Cutting a C₁₃H₁₃ radical with one hexagon into fragments: lower bounds in the Hubbard model

The molecule is C₁₃H₁₃, with the SMILES [CH2]C(=C)C(=C)C=C1C=CC=CC1=C. Its 13 carbons, numbered in that order, have one π orbital each, and the 13 bonds are 1–2–3, 4–5, 6–7–…–13, 2–4, 4–6 and 7–12. The Hamiltonian is H = −t Σ hᵢⱼ + U Σ nᵢ↑nᵢ↓, where hᵢⱼ = Σσ (c†ᵢσ cⱼσ + h.c.) hops along a bond. Here t = 1 and U = 4, so energies are in units of t.

We bound E₀, the lowest energy of this finite lattice model with 13 π electrons, using interacting pieces of at most six atoms.

Bounds are rounded outwards (lower ones down, upper ones up), unless marked “about”. Gaps and percentages come from the printed numbers.

From above, the best determinant found gives −6.002 and a matrix-product state of bond dimension 200 gives E₀ ≤ −7.248, with a hopping energy of −12.2. For a lower bound, put xᵢ = nᵢ − 1 and qᵢ = xᵢ²/2. Since Σxᵢ = 0, the on-site terms equal 4Σqᵢ. If H is cut into pieces, E₀ is at least the sum of their lowest eigenvalues, each taken over all electron numbers N and spins S (Anderson's bound).

Start with the bonds. Each term is shared equally among those of the 13 pieces that contain it. Like pieces share a row.

piece | how many | N, S | energy ≥
−h₁₂ + 4q₁ + (4/3)q₂ | 4 | 2, 0 | −1.0704
−h₂₄ + (4/3)(q₂ + q₄) | 2 | 2, 0 | −1.4416
−h₄₆ + (4/3)q₄ + 2q₆ | 4 | 2, 0 | −1.3334
−h₈₉ + 2(q₈ + q₉) | 3 | 2, 0 | −1.2361

So E₀ ≥ −4×1.0704 − 2×1.4416 − 4×1.3334 − 3×1.2361 = −16.2067. The pieces' ground states disagree: ⟨q₂⟩ is 0.111 in {1, 2} but 0.171 in {2, 4} (the symmetry-averaged trial state has 0.118). Moving a little of a term to the piece where it contributes the higher energy raises the sum.

The next table tunes the shares, then adds a free-electron piece that spans the whole graph (its minimum is −Σ|one-electron levels|), and then lets overlapping pieces trade terms Sᵢ·Sⱼ, xᵢxⱼ and longer hops that cancel in the sum. A piece that lies inside a larger one is dropped. A linking piece is a bond that those rings miss, with its neighbours if that makes at most six.

pieces | how many | atoms in each | equal | tuned | free piece | trades | gap/hopping energy | seconds
bonds | 13 | 2 | −16.207 | −16.069 | −12.684 | −12.684 | 45% | 1.9
stars (an atom and its neighbours) | 9 | 3–4 | −9.539 | −8.273 | −8.273 | −8.235 | 8.1% | 3.4
connected triples | 17 | 3 | −10.763 | −9.787 | −9.716 | −9.641 | 20% | 5.2
hexagons with linking pieces | 5 | 4–6 | −8.944 | −7.732 | −7.732 | −7.624 | 3.1% | 13
connected sets of four | 23 | 4 | −10.654 | −8.126 | −8.126 | −7.902 | 5.4% | 21
bonds with all their neighbours | 9 | 4–6 | −9.251 | −7.904 | −7.904 | −7.726 | 3.9% | 22

For the hexagons with linking pieces, the three steps remove 71%, 0% and 6% of the equal shares' gap. Without the free piece, the tuned bonds do worse than simply dropping U, which gives about −15.71.

Here is a whole certificate on the hexagons with linking pieces, with the shares from the column “tuned” rounded. A piece's slack is its mean in the trial state less its bound.

piece | copies | N, S | energy ≥ | slack
−(h₁₂ + h₂₃) − 0.8h₂₄ − 0.45h₄₅ − 0.3h₄₆ + 4(q₁ + q₃) + 4.05q₂ + 2.25q₄ + 1.75q₅ − 0.15q₆ | 1 | 6, 0 | −1.977 | 0.042
−0.2h₂₄ − 0.55(h₄₅ + h₄₆) − 0.15h₆₇ − 0.05q₂ + 1.9q₄ + 2.25q₅ + 1.75q₆ | 1 | 4, 0 or 6, 0 | −0.884 | 0.078
−0.15h₄₆ − 0.85h₆₇ − 0.6h₇₈ − 0.5h₇,₁₂ − 0.15q₄ + 2.4q₆ + 4.15q₇ + 0.4q₈ + 0.15q₁₂ | 1 | 4, 1 or 6, 1 | −1.274 | 0.211
−0.4(h₇₈ + h₁₁,₁₂) + 0.05h₇,₁₂ − (h₈₉ + h₉,₁₀ + h₁₀,₁₁) − 0.1(q₇ + q₁₂) + 3.6q₈ + 4(q₉ + q₁₀) + 3.85q₁₁ | 1 | 6, 0 | −2.295 | 0.076
−0.55h₇,₁₂ − 0.6h₁₁,₁₂ − h₁₂,₁₃ − 0.05q₇ + 0.15q₁₁ + 3.95q₁₂ + 4q₁₃ | 1 | 4, 1 | −1.324 | 0.098

So E₀ ≥ −1.977 − 0.884 − 1.274 − 2.295 − 1.324 = −7.754. The slacks add up to 0.505, which is this certificate's gap up to rounding, and 42% of that lies in the piece on {4, 6, 7, 8, 12}. The best entry in the table of all the cuts gives −7.624 ≤ E₀ ≤ −7.248.